Testing a trial state with one node for a Coulomb-plus-quadratic potential on the half-line

(a) A particle on the half-line x > 0, with ψ(0) = 0, has H = −d²/dx² + V with V = 2x² − 1/x (ħ²/2m = 1). E₀ < E₁ < … are its levels. Writing ψ = xf(x) makes f a radial function in 3 dimensions, with ∇²f = f″ + 2f′/x and weight x². The state f = (x − 7/6)φ with φ = x e^(−3x) has as many nodes as the eigenfunction of E₁, and mean energy C. Prove or refute the claim E₁ ≤ C.
(b) As in (a), with V = 2x² − 10/x, f = (x − 2/5)φ and φ = e^(−5x).

Bounds are rounded outwards (lower ones down, upper ones up), and C is rounded towards E₁. Gaps and percentages come from the rounded numbers as printed.

(a) The variational principle covers the trial state only if it is orthogonal to the exact lowest state. Here f′/φ = −3x + 11/2 − 7/(6x). Averaging over the normalized φ², ⟨xⁿ⁺¹⟩/⟨xⁿ⟩ = (n + 5)/6, so ⟨1/x²⟩ = 3, ⟨1/x⟩ = 3/2, ⟨x⟩ = 5/6, ⟨x²⟩ = 5/6, ⟨x³⟩ = 35/36 and ⟨x⁴⟩ = 35/27. Then
  norm = ⟨x² − 7x/3 + 49/36⟩ = 5/6 − 35/18 + 49/36 = 1/4
  kinetic = ⟨9x² − 33x + 149/4 − 77/(6x) + 49/(36x²)⟩ = 15/2 − 55/2 + 149/4 − 77/4 + 49/12 = 25/12
  potential = ⟨2x⁴ − 14x³/3 + 49x²/18 − x + 7/3 − 49/(36x)⟩ = 70/27 − 245/54 + 245/108 − 5/6 + 7/3 − 49/24 = −47/216
so C = (25/12 − 47/216)/(1/4) = 403/54 < 7.47.

The isotonic potential V₀ = 49x²/25 − 21/(100x²) has levels eₙ = (7/5)(4n + 12/5). Since
  x²(V − V₀ + 6/5) = x⁴/25 + 6x²/5 − x + 21/100 = (25/21)(x − 21/50)² + x⁴/25 + x²/105 ≥ 0
min–max gives E₁ ≥ 224/25 − 6/5 = 194/25. That exceeds C, so the claim is false.

A second Ritz value is always an upper bound. Take φ = x^(3/2) e^(−3x) and the orthogonal χ = (x − 1)φ. Matrix elements are taken as (g, Hh) = ∫(g′h′ + Vgh). Averaging over the normalized φ², ⟨xⁿ⁺¹⟩/⟨xⁿ⟩ = (n + 6)/6, so ⟨1/x²⟩ = 9/5, ⟨1/x⟩ = 6/5, ⟨x⟩ = 1, ⟨x²⟩ = 7/6, ⟨x³⟩ = 14/9 and ⟨x⁴⟩ = 7/3. Then
  (φ, Hφ) = ⟨2x² + 9 − 10/x + 9/(4x²)⟩ = 7/3 + 9 − 12 + 81/20 = 203/60
  (φ, Hχ) = ⟨2x³ − 2x² + 9x − 22 + 55/(4x) − 9/(4x²)⟩ = 28/9 − 7/3 + 9 − 22 + 33/2 − 81/20 = 41/180
  (χ, Hχ) = ⟨2x⁴ − 4x³ + 11x² − 34x + 165/4 − 35/(2x) + 9/(4x²)⟩ = 14/3 − 56/9 + 77/6 − 34 + 165/4 − 21 + 81/20 = 71/45
  ‖χ‖² = ⟨x² − 2x + 1⟩ = 7/6 − 2 + 1 = 1/6
The Ritz values solve (E − 203/60)(E − 142/15) = 1681/5400, so E₀ ≤ 257/40 − √((73/24)² + 1681/5400) < 3.34 and E₁ ≤ 257/40 + √((73/24)² + 1681/5400) < 9.52.

So 7.76 ≤ E₁ ≤ 9.52, a gap of 30% of the spacing E₁ − E₀ (5.93). Numerically (uncertified) E₁ ≈ 8.751. On the same scale the lower bound misses it by 17%, and the upper by 13%.

(b) Here f′/φ = 3 − 5x. Averaging over the normalized φ², ⟨xⁿ⁺¹⟩/⟨xⁿ⟩ = (n + 3)/10, so ⟨1/x⟩ = 5, ⟨x⟩ = 3/10, ⟨x²⟩ = 3/25, ⟨x³⟩ = 3/50 and ⟨x⁴⟩ = 9/250. Then
  norm = ⟨x² − 4x/5 + 4/25⟩ = 3/25 − 6/25 + 4/25 = 1/25
  kinetic = ⟨25x² − 30x + 9⟩ = 3 − 9 + 9 = 3
  potential = ⟨2x⁴ − 8x³/5 + 8x²/25 − 10x + 8 − 8/(5x)⟩ = 9/125 − 12/125 + 24/625 − 3 + 8 − 8 = −1866/625
so C = (3 − 1866/625)/(1/25) = 9/25 = 0.36.

The Coulomb potential V₀ = −12/x has levels eₙ = −36/(n + 1)². Since
  x(V − V₀ − 15/4) = 2x³ − 15x/4 + 2 = 2x(x − 3/4)² + 3(x − 13/16)² + 5/256 ≥ 0
min–max gives E₁ ≥ −9 + 15/4 = −21/4.

Take φ = e^(−3x) and the orthogonal χ = (x − 1/2)φ. Averaging over the normalized φ², ⟨xⁿ⁺¹⟩/⟨xⁿ⟩ = (n + 3)/6, so ⟨1/x⟩ = 3, ⟨x⟩ = 1/2, ⟨x²⟩ = 1/3, ⟨x³⟩ = 5/18 and ⟨x⁴⟩ = 5/18. Then
  (φ, Hφ) = ⟨2x² + 9 − 10/x⟩ = 2/3 + 9 − 30 = −61/3
  (φ, Hχ) = ⟨2x³ − x² + 9x − 35/2 + 5/x⟩ = 5/9 − 1/3 + 9/2 − 35/2 + 15 = 20/9
  (χ, Hχ) = ⟨2x⁴ − 2x³ + 19x²/2 − 25x + 65/4 − 5/(2x)⟩ = 5/9 − 5/9 + 19/6 − 25/2 + 65/4 − 15/2 = −7/12
  ‖χ‖² = ⟨x² − x + 1/4⟩ = 1/3 − 1/2 + 1/4 = 1/12
The Ritz values solve (E + 61/3)(E + 7) = 1600/27, so E₀ ≤ −41/3 − √((20/3)² + 1600/27) = −41/3 − 20√21/9 < −23.85 and E₁ ≤ −41/3 + √((20/3)² + 1600/27) = 20√21/9 − 41/3 < −3.48. That is less than C, so the claim is true here.

So −5.25 ≤ E₁ ≤ −3.48, a gap of 8.4% of the spacing E₁ − E₀ (21.1). Numerically (uncertified) E₁ ≈ −3.679. On the same scale the lower bound misses it by 7.4%, and the upper by 0.94%.